The monomer–dimer gas on a three-dimensional net with coordination 4, 5 and 7

The infinite net has sites A, B and C in each cell (r₁,r₂,r₃). The bonds are A–A(0,0,1), A–B, A–C, A–C(0,−1,−1), B–B(0,0,1), B–C(−1,0,0), C–C(0,1,0), C–C(0,0,1) and their translates, where a bare letter means cell 0. Dimers cover bonds, no two sharing a site, with activity z = 2. Bound the pressure p = lim (ln Z)/N per site.

Bounds are rounded outwards (lower ones down, upper ones up), and the gaps between them come from the printed numbers.

By Heilmann–Lieb the matching polynomial's roots are real, with squares x ≤ 4(7 − 1) = 24. So p is the mean of g(x) = ½ ln(1 + 2x), whose derivatives alternate in sign. By Godsil, ⟨xᵏ⟩ counts closed walks of length 2k on the tree of self-avoiding paths.

From A, the paths of 1, 2, … steps number 5, 23, 112, 510, 2296, and the closed walks of 2, 4, … steps 5, 5² + 2×4 + 3 + 2×6 = 48, 5³ + 2×5×23 + 2×4² + 3² + 2×6² + 112 = 580, then 7932 and 117108.
From B, the paths of 1, 2, … steps number 4, 16, 78, 372, 1708, and the closed walks of 2, 4, … steps 4, 4² + 4 + 2×3 + 6 = 32, 4³ + 2×4×16 + 4² + 2×3² + 6² + 78 = 340, then 4272 and 59740.
From C, the paths of 1, 2, … steps number 7, 35, 160, 696, 3072, and the closed walks of 2, 4, … steps 7, 7² + 2×4 + 3 + 4×6 = 84, 7³ + 2×7×35 + 2×4² + 3² + 4×6² + 160 = 1178, then 17824 and 282228.
With eight rings of 4 bonds per cell, the mean first departs from that on the tree of all non-reversing paths at k = 4: 30092/3 − 8×8/3 = 30028/3.

For k = 0, 1, …, the moments mₖ = ⟨xᵏ⟩ begin 1, 16/3, 164/3, 2098/3, 30028/3, 459076/3, 7321838/3, 40070180. The means of (24 − x)xᵏ begin 56/3, 220/3, 1838/3, 20324/3, 261596/3, 3695986/3.

A Gauss, Radau or Lobatto rule replaces the spectrum by a few weighted nodes with the same moments up to order K, fixing none, one or both ends of x's range as nodes. The others are the roots of a polynomial that is orthogonal under the weight which vanishes at those ends. The rule integrates a Hermite interpolant of g, whose remainder has one sign, so rules with a node at 0 give lower bounds and the others upper bounds.
K = 1: Lobatto gives (7/9) g(0) + (2/9) g(24), so p ≥ 0.432.
   Gauss gives g(16/3), so p ≤ 1.229.
K = 2: Radau gives (59/123) g(0) + (64/123) g(41/4), so p ≥ 0.798.
   Radau gives (784/843) g(55/14) + (59/843) g(24) ≈ 1.0143 + 0.1362, so p ≤ 1.151.
K = 3: Lobatto gives 0.41204 g(0) + 0.56104 g(919/110) + (139/5163) g(24) ≈ 0 + 0.806 + 0.052, so p ≥ 0.858.
   Gauss, from the roots of 118x² − 1835x + 3336, gives 0.7152 g(2.102) + 0.2848 g(13.45) ≈ 0.590 + 0.474, so p ≤ 1.064.
K = 4: Radau, from the roots of 1668x² − 34094x + 130747, gives 0.3067 g(0) + 0.5183 g(5.115) + 0.1750 g(15.33) ≈ 0 + 0.627 + 0.302, so p ≥ 0.929.
   Radau, from the roots of 13632x² − 183446x + 273259, gives 0.6520 g(1.706) + 0.3372 g(11.75) + 0.01077 g(24) ≈ 0.4839 + 0.5393 + 0.0210, so p ≤ 1.045.
K = 5: Lobatto, from the roots of 273259x² − 5048902x + 16937118, gives 0.2788 g(0) + 0.5025 g(4.405) + 0.21447 g(14.072) + 0.004251 g(24) ≈ 0 + 0.5737 + 0.3616 + 0.0083, so p ≥ 0.943.
   Gauss, from the roots of 120289x³ − 3034258x² + 18379126x − 16271342, gives 0.51601 g(1.0645) + 0.3643 g(7.738) + 0.11964 g(16.423) ≈ 0.2943 + 0.5104 + 0.2107, so p ≤ 1.016.

Gaps are relative to the last row's midpoint, p ≈ 0.986, and K = 9 is skipped.
K | p ≥ | p ≤ | gap/p
6 | 0.965 | 1.009 | 4.5%
7 | 0.969 | 0.999 | 3.0%
8 | 0.977 | 0.996 | 1.9%
10 | 0.9825 | 0.9904 | 0.80%
11 | 0.9832 | 0.9885 | 0.54%
These rules and 11 exact moments took 2 s. The Mayer series begins 16/3 − 164/3 + 8392/9 − 60056/3 ≈ −19136, with growing terms. At K = 8, knowing only x ≤ 48 gives p ≤ 0.998, and having no ceiling p ≤ 0.999, which multiply the gap by 1.1 and 1.2.

The covered share of the sites is ρ = ⟨zx/(1 + zx)⟩. Its derivatives in x alternate too, and the rules without the top node are Padé approximants. These are the first few.
ρ ≤ 16z/(3 + 16z) ≤ 0.9143
ρ ≥ 64z/(12 + 123z) ≥ 0.4961
ρ ≤ (1888z + 10008z²)/(354 + 5505z + 10008z²) ≤ 0.8524
ρ ≥ (26688z + 271952z²)/(5004 + 102282z + 392241z²) ≥ 0.6416
ρ ≤ (1924624z + 28820732z² + 48814026z³)/(360867 + 9102774z + 55137378z² + 48814026z³) ≤ 0.8095
K = 11 gives 0.740 ≤ ρ ≤ 0.762. The Bethe approximation, which ignores rings, gives p ≈ 0.9843, and that is not excluded by the bounds.